Bounds on ground-state correlations in the extended Hubbard model of poly(vinylene sulfide)

An infinite chain of C2H2S units is modelled by one π orbital on each of the sites A, B (carbon); C (sulfur). Each cell's bonds, with the far end's cell offset in brackets, are of two types:
  α: A–B, with t = 2.6
  β: B–C, C–A(1), with t = 1.7
Each site has two bonds.

  H = Σ_bonds [−t T_ij + V q_i q_j] + Σ_sites (U/2) q_i²,

with T_ij = Σ_σ (c†_iσ c_jσ + h.c.) and q_i = n_i − Z_i. Here V = 2 and U = 8; Z = 1 on A and B; Z = 2 on C. Energies are in eV. There are n = 4/3 electrons per site, or 4 per cell, and e is the ground-state energy per site. What can be proved about ⟨q(A0)²⟩ and ⟨q(B0) q(C0)⟩ and about other local means, in any ground state averaged over the translations and point symmetries of H? Sites are named by position, so B1 is site B of cell 1.

Bounds and proved ranges are rounded outwards (lower ends down, upper ends up). Percentages and ratios come from the printed numbers.

Averaging also over spin rotations changes none of the means bounded here. The state's expectation values (moments) have the given density, and obey four more kinds of constraint. Minimizing and maximizing a mean over all symmetric moments that do so is a semidefinite program, whose dual certifies the range.

Positivity: ⟨O†O⟩ ≥ 0 for every O on one bond, and for all linear combinations of the following. Operators are taken from windows: those of radius 0 to 3, counted in bonds, around the sites B0 C0 hold 2, 4, 6 and 8 sites. The largest supplies c_i; b_i. That of radius 2 supplies S_i; {n_i, n_i²}; c_i c_i; c†_i c_j; c_i c_j; ñ_i c_j; S_i c_j; c†_i c_j c_j; S_i S_j; S_i c_l. Here a pair i, j is a bond; l is two bonds from i; ñ_i = n_i − 1; b_iσ = (2n_i,−σ − 1)c_iσ; S is the spin. Adjoints and all spin components are included. These involve 726 moments and give e ≥ −1.25856.

Energy: a ground state lies below every trial state. Uncorrelated sites, filled at random so as to minimize just the on-site terms, have energy 0. A Hartree–Fock state (local spins up to 0.23, hardly any net spin) gives e ≤ −1.01982. Matrix-product states of bond dimension 16 and 40 give e ≤ −1.25329 and −1.25330. So the moments' energy is held below −1.25330.

Stationarity: ⟨[H, O]⟩ = 0 for every number-conserving O. A search among O of low degree gave 21 independent equations with no new moments, raising the bound to −1.25819. An example follows. We write X_ij = Σ_σ (c†_iσ c_jσ + h.c.)(n_i,−σ − ½).
O = Σ_σ c†_iσ c_jσ − h.c., with i = C0, j = B0, gives after merging equivalent terms
  3.4 − 3.4⟨q(A0)⟩ + 3.4⟨q(C0)⟩ + 2.6⟨T(A0,C0)⟩ − 6⟨T(B0,C0)⟩ − 6⟨X(B0,C0)⟩ + 6⟨X(C0,B0)⟩ − 1.7⟨T(B0,A1)⟩ − 2⟨q(A0) T(B0,C0)⟩ + 2⟨q(B0) T(C0,A1)⟩ = 0.
From the best trial state's unrounded means these terms are about 3.4000, −0.1559, −0.3118, −0.9204, −2.5282, −0.5861, 1.1969, 0.0781, −0.2374 and 0.0648, which cancel to four decimals. Without stationarity, the moments found at the lowest and highest ⟨q(A0)²⟩ make it 0.12 and −0.09.

Stability: the state is a ground state of H − μN for some chemical potential μ, so ⟨O†[H − μN, O]⟩ ≥ 0. This is imposed for linear combinations of one-site operators from the window of radius 2. Since μ is unknown, they have to conserve N. For Hermitian O it is the sum rule ⟨[O, [H, O]]⟩ ≥ 0:
  O = q(A1) gives 2.6⟨T(A1,B1)⟩ + 1.7⟨T(C0,A1)⟩ ≥ 0.

The table has the proved ranges as constraints are added, and then as some are weakened again.
constraints | ⟨q(A0)²⟩ | ⟨q(B0) q(C0)⟩ | seconds
single bonds and energy | 0.1017 to 0.5506 | −0.4289 to 0.0007 | 0.2
positivity and energy | 0.2484 to 0.3097 | −0.0607 to −0.0300 | 6
+ stationarity | 0.2735 to 0.2834 | −0.0497 to −0.0351 | 6
+ stability | 0.2735 to 0.2834 | −0.0497 to −0.0351 | 6
all four, with the mean-field ceiling −1.01982 | 0.2155 to 0.3572 | −0.1272 to 0.0029 | 5
no energy ceiling | 0.0623 to 1.0000 | −1.1344 to 0.6667 | 5
no energy ceiling and no stability | 0.0622 to 1.0000 | −1.8605 to 0.6667 | 5
For ⟨q(A0)²⟩, stationarity narrows the range by 84%. With no ceiling it is 95 times as wide. For ⟨q(B0) q(C0)⟩, stationarity narrows the range by 52%. With no ceiling it is 123 times as wide, and there stability cuts 29% of the range.

With all constraints, and P_ij = c†_i↑ c†_i↓ c_j↓ c_j↑ + h.c., the proved ranges are these, beside uncertified values.
mean | bonds apart | proved range | best trial state | mean field
⟨q(C0)⟩ | 0 | −0.105 to −0.089 | −0.092 | −0.102
⟨q(A0)⟩ | 0 | 0.0445 to 0.0522 | 0.0459 | 0.0508
⟨q(A0)²⟩ | 0 | 0.2735 to 0.2834 | 0.2770 | 0.3924
⟨q(C0)²⟩ | 0 | 0.090 to 0.107 | 0.093 | 0.107
⟨T(A0,B0)⟩ | 1 | 1.629 to 1.664 | 1.658 | 1.645
⟨T(B0,C0)⟩ | 1 | 0.412 to 0.452 | 0.421 | 0.449
⟨S(A0)·S(B0)⟩ | 1 | −0.512 to −0.492 | −0.507 | −0.308
⟨S(B0)·S(C0)⟩ | 1 | −0.019 to −0.006 | −0.011 | −0.017
⟨S(A0)·S(C0)⟩ | 2 | −0.029 to −0.016 | −0.022 | −0.011
⟨S(B0)·S(A1)⟩ | 2 | −0.065 to 0.044 | −0.002 | −0.055
⟨q(B0) q(C0)⟩ | 1 | −0.0497 to −0.0351 | −0.0376 | −0.0372
⟨q(A0) q(B0)⟩ | 1 | −0.2316 to −0.2221 | −0.2281 | −0.3357
⟨q(B0) q(A1)⟩ | 2 | −0.026 to 0.038 | 0.004 | 0.001
⟨q(A0) q(C0)⟩ | 2 | −0.024 to −0.003 | −0.013 | −0.021
⟨P(A0,B0)⟩ | 1 | 0.2216 to 0.2307 | 0.2286 | 0.3383
⟨P(B0,C0)⟩ | 1 | 0.002 to 0.013 | 0.008 | 0.018

The sign of the spin correlation is antiferromagnetic for ⟨S(A0)·S(B0)⟩, ⟨S(B0)·S(C0)⟩ and ⟨S(A0)·S(C0)⟩, and left open for ⟨S(B0)·S(A1)⟩. The ranges prove, for instance, ⟨q(A0)⟩ > ⟨q(C0)⟩, ⟨q(A0)²⟩ > ⟨q(C0)²⟩, ⟨T(A0,B0)⟩ > ⟨T(B0,C0)⟩ and ⟨S(B0)·S(C0)⟩ > ⟨S(A0)·S(B0)⟩. They exclude the mean-field value of ⟨q(A0)²⟩, ⟨S(A0)·S(B0)⟩, ⟨S(A0)·S(C0)⟩, ⟨q(A0) q(B0)⟩, ⟨P(A0,B0)⟩ and ⟨P(B0,C0)⟩. The energy itself is known to 0.39% of the 1.25330 gained over the uncorrelated sites: −1.25819 ≤ e ≤ −1.25330 eV.